Where Temple's bound loses for ¹Σg⁺, ³Σu⁺ and ¹Σu⁺ in Li₄¹⁰⁺ (line, R = 0.8 bohr)

Two electrons move in the continuum around fixed nuclei: Li(1), Li(2), Li(3) and Li(4) lie on a line in that order, with spacing R, where R = 0.8. In atomic units Ĥ = h₁ + h₂ + 1/r₁₂, with h = −∇²/2 − 3/r_Li(1) − 3/r_Li(2) − 3/r_Li(3) − 3/r_Li(4). Energies omit the nuclear repulsion, 3·9/0.8 + 2·9/1.6 + 9/2.4 = 48.75. The point group is D∞h, of whose rotations about the z axis only multiples of 45° are used to sort the states. In each of the sectors ¹Σg⁺ (totally symmetric), ³Σu⁺ (transforming like z) and ¹Σu⁺, the levels are E₀ ≤ E₁ ≤ …, with each multiplet counted once. How is a trial function's residual spread over kinetic energy, and what does weighting it gain?

Bounds are rounded outwards (lower ones and ρ down, upper ones up), and gaps and percentages come from the printed numbers. Gaps, w and w·m are rounded up, and shares of ‖r‖² down.

Certified lower bounds on the levels of h include −14.599 (1σg), −12.787 (1σu), −10.627 (2σg) and −9.090 (2σu). Their sums bound the levels of Ĥ, as the repulsion is positive. Bazley's projection, 1/r₁₂ ≥ (Q r₁₂ Q)⁻¹ with Q spanned by the pairs of 30 orbitals, restores part of it:

sector | some low configurations without repulsion | Bazley's E₀ ≥ | Bazley's E₁ ≥
¹Σg⁺ | (1σg)² −29.198, (1σu)² −25.574, 1σg 2σg −25.226 | −27.758 | −24.515
³Σu⁺ | 1σg 1σu −27.386, 1σg 2σu −23.689, 1σu 2σg −23.414 | −26.502 | −22.820
¹Σu⁺ | 1σg 1σu −27.386, 1σg 2σu −23.689, 1σu 2σg −23.414 | −25.864 | −22.715

For a normalized ψ of K symmetrized correlated Gaussians, λ = ⟨Ĥ⟩ is an upper bound and r = (Ĥ − λ)ψ is the residual. If λ < ρ ≤ E₁, then (Ĥ − E₀)(Ĥ − ρ) ≥ 0, which gives Temple's E₀ ≥ λ − ‖r‖²/(ρ − λ). Even with half its kinetic energy, h is certified to stay above −21. So with T the electrons' kinetic energy and any s > 0, Ĥ + c ≥ (T + s)/2 for c = 42 + s/2. Dividing the product by Ĥ + c discounts the residual's short wavelengths, and gives the weighted bound E₀ ≥ λ − μ(ρ + c)/(ρ − λ) for a certified μ ≥ 2⟨r|(T + s)⁻¹|r⟩. Both norms are rounded up far enough to cover the rounding of λ.

Both norms come from m(t) = ⟨r|exp(−tT)|r⟩, in which kinetic energies above about 1/t are damped: ‖r‖² = m(0), and μ must be at least 2∫exp(−st)m(t)dt over t > 0. That integrand is convex, so trapezoids overestimate it, and any μ ≥ Σ w·m will do. The weight w is exp(−st) times the lengths of the intervals beside t, with 2/s for the unbounded one. Each sector's first table has m for several bases, and that sum for the largest, all rounded up. Its second compares some smaller bases' gaps with their error, estimated by the height δ of their λ above the best one.

¹Σg⁺ has ρ = −24.515, s = 5 and c = 44.5:

t | m, K = 16 | m, K = 64 | m, K = 256 | w | w·m
0 | 21.8 | 4.44 | 0.562 | 1.00×10⁻⁶ | 5.62×10⁻⁷
1×10⁻⁶ | not computed | not computed | 0.0483 | 5.00×10⁻⁶ | 2.42×10⁻⁷
5×10⁻⁶ | not computed | not computed | 0.0166 | 1.90×10⁻⁵ | 3.16×10⁻⁷
2×10⁻⁵ | not computed | 0.881 | 0.00640 | 9.50×10⁻⁵ | 6.08×10⁻⁷
0.0001 | 10.1 | 0.322 | 0.00215 | 0.000480 | 1.04×10⁻⁶
0.0005 | 4.14 | 0.0988 | 0.000702 | 0.00190 | 1.34×10⁻⁶
0.002 | 1.64 | 0.0319 | 0.000270 | 0.00941 | 2.55×10⁻⁶
0.01 | 0.497 | 0.00715 | 6.71×10⁻⁵ | 0.0457 | 3.07×10⁻⁶
0.05 | 0.0681 | 0.000775 | 9.43×10⁻⁶ | 0.148 | 1.40×10⁻⁶
0.2 | 0.00711 | 5.99×10⁻⁵ | 1.10×10⁻⁶ | 0.203 | 2.24×10⁻⁷

The sum is at most 1.14×10⁻⁵. With μ = 1.14×10⁻⁵ and λ = −27.6591802 the gap is 1.14×10⁻⁵·19.985/3.1441802 ≤ 0.0000725, against Temple's 0.562/3.1441802 ≤ 0.179. So E₀ ∈ [−27.6592527, −27.6591802].

K | λ | δ | ‖r‖² | μ | Temple gap/δ | weighted gap/δ
4 | −27.343 | 0.316 | 42.4 | 0.523 | 47 | 12
8 | −27.558 | 0.101 | 34.3 | 0.220 | 112 | 14
16 | −27.631 | 0.0282 | 21.8 | 0.0647 | 248 | 15
32 | −27.6552 | 0.00398 | 10.3 | 0.0107 | 824 | 17
64 | −27.65872 | 0.000460 | 4.44 | 0.00128 | 3070 | 18

³Σu⁺ has ρ = −22.82, s = 10 and c = 47:

t | m, K = 16 | m, K = 64 | m, K = 256 | w | w·m
0 | 25.0 | 4.68 | 0.565 | 1.00×10⁻⁶ | 5.65×10⁻⁷
1×10⁻⁶ | not computed | not computed | 0.0403 | 5.00×10⁻⁶ | 2.02×10⁻⁷
5×10⁻⁶ | not computed | not computed | 0.0142 | 1.90×10⁻⁵ | 2.70×10⁻⁷
2×10⁻⁵ | not computed | 0.816 | 0.00541 | 9.50×10⁻⁵ | 5.14×10⁻⁷
0.0001 | 12.4 | 0.266 | 0.00170 | 0.000480 | 8.16×10⁻⁷
0.0005 | 4.96 | 0.0717 | 0.000557 | 0.00190 | 1.06×10⁻⁶
0.002 | 1.52 | 0.0242 | 0.000211 | 0.00932 | 1.97×10⁻⁶
0.01 | 0.368 | 0.00518 | 4.59×10⁻⁵ | 0.0435 | 2.00×10⁻⁶
0.05 | 0.0582 | 0.000553 | 4.87×10⁻⁶ | 0.116 | 5.65×10⁻⁷
0.2 | 0.00716 | 4.65×10⁻⁵ | 4.54×10⁻⁷ | 0.0474 | 2.16×10⁻⁸

The sum is at most 7.99×10⁻⁶. With μ = 7.99×10⁻⁶ and λ = −26.4855205 the gap is 7.99×10⁻⁶·24.18/3.6655205 ≤ 0.0000528, against Temple's 0.565/3.6655205 ≤ 0.155. So E₀ ∈ [−26.4855733, −26.4855205].

K | λ | δ | ‖r‖² | μ | Temple gap/δ | weighted gap/δ
4 | −26.170 | 0.316 | 42.1 | 0.431 | 40 | 9.8
8 | −26.388 | 0.0975 | 34.9 | 0.184 | 100 | 13
16 | −26.460 | 0.0255 | 25.0 | 0.0552 | 269 | 14
32 | −26.4823 | 0.00322 | 11.1 | 0.00803 | 941 | 16
64 | −26.48516 | 0.000361 | 4.68 | 0.000955 | 3537 | 17

¹Σu⁺ has ρ = −22.715, s = 10 and c = 47:

t | m, K = 16 | m, K = 64 | m, K = 256 | w | w·m
0 | 23.8 | 5.28 | 0.707 | 1.00×10⁻⁶ | 7.07×10⁻⁷
1×10⁻⁶ | not computed | not computed | 0.0819 | 5.00×10⁻⁶ | 4.10×10⁻⁷
5×10⁻⁶ | not computed | not computed | 0.0242 | 1.90×10⁻⁵ | 4.60×10⁻⁷
2×10⁻⁵ | not computed | 1.17 | 0.00868 | 9.50×10⁻⁵ | 8.25×10⁻⁷
0.0001 | 12.1 | 0.376 | 0.00279 | 0.000480 | 1.34×10⁻⁶
0.0005 | 5.21 | 0.122 | 0.000945 | 0.00190 | 1.80×10⁻⁶
0.002 | 1.86 | 0.0432 | 0.000370 | 0.00932 | 3.45×10⁻⁶
0.01 | 0.517 | 0.00897 | 8.27×10⁻⁵ | 0.0435 | 3.60×10⁻⁶
0.05 | 0.0694 | 0.000898 | 7.12×10⁻⁶ | 0.116 | 8.26×10⁻⁷
0.2 | 0.00595 | 5.90×10⁻⁵ | 3.46×10⁻⁷ | 0.0474 | 1.65×10⁻⁸

The sum is at most 1.35×10⁻⁵. With μ = 1.35×10⁻⁵ and λ = −25.728038 the gap is 1.35×10⁻⁵·24.285/3.013038 ≤ 0.000109, against Temple's 0.707/3.013038 ≤ 0.235. So E₀ ∈ [−25.728147, −25.728038].

K | λ | δ | ‖r‖² | μ | Temple gap/δ | weighted gap/δ
1 | −24.188 | 1.54 | 55.0 | 1.88 | 24 | 20
2 | −24.930 | 0.798 | 52.9 | 0.999 | 30 | 14
4 | −25.334 | 0.394 | 53.1 | 0.674 | 51 | 16
8 | −25.611 | 0.117 | 38.0 | 0.231 | 112 | 17
16 | −25.697 | 0.0310 | 23.8 | 0.0662 | 257 | 17

At most 2.72 m(t) of ‖r‖² can lie at kinetic energies T < 1/t, so the rest lies higher. That share is shown for the largest basis, using a lower bound on its ‖r‖². The table also gives the factors by which the error and the two norms fall as K grows, and the enclosure's width relative to the ionization energy (the ion's ground energy, from a separate trial function, less this level's upper bound: −14.598 + 27.659 = 13.061 for ¹Σg⁺, −14.598 + 26.485 = 11.887 for ³Σu⁺, −14.598 + 25.728 = 11.130 for ¹Σu⁺).

sector | share of ‖r‖² | K | δ falls by | μ by | ‖r‖² by | width | seconds for the largest basis
¹Σg⁺ | 1 − 2.72·0.0483/0.560 ≥ 76% at T > 1000000 | 16 → 64 | 61 | 51 | 4.9 | 0.00056% | 91
³Σu⁺ | 1 − 2.72·0.0403/0.563 ≥ 80% at T > 1000000 | 16 → 64 | 71 | 58 | 5.3 | 0.00044% | 93
¹Σu⁺ | 1 − 2.72·0.0242/0.705 ≥ 90% at T > 200000 | 4 → 16 | 13 | 10 | 2.2 | 0.00098% | 99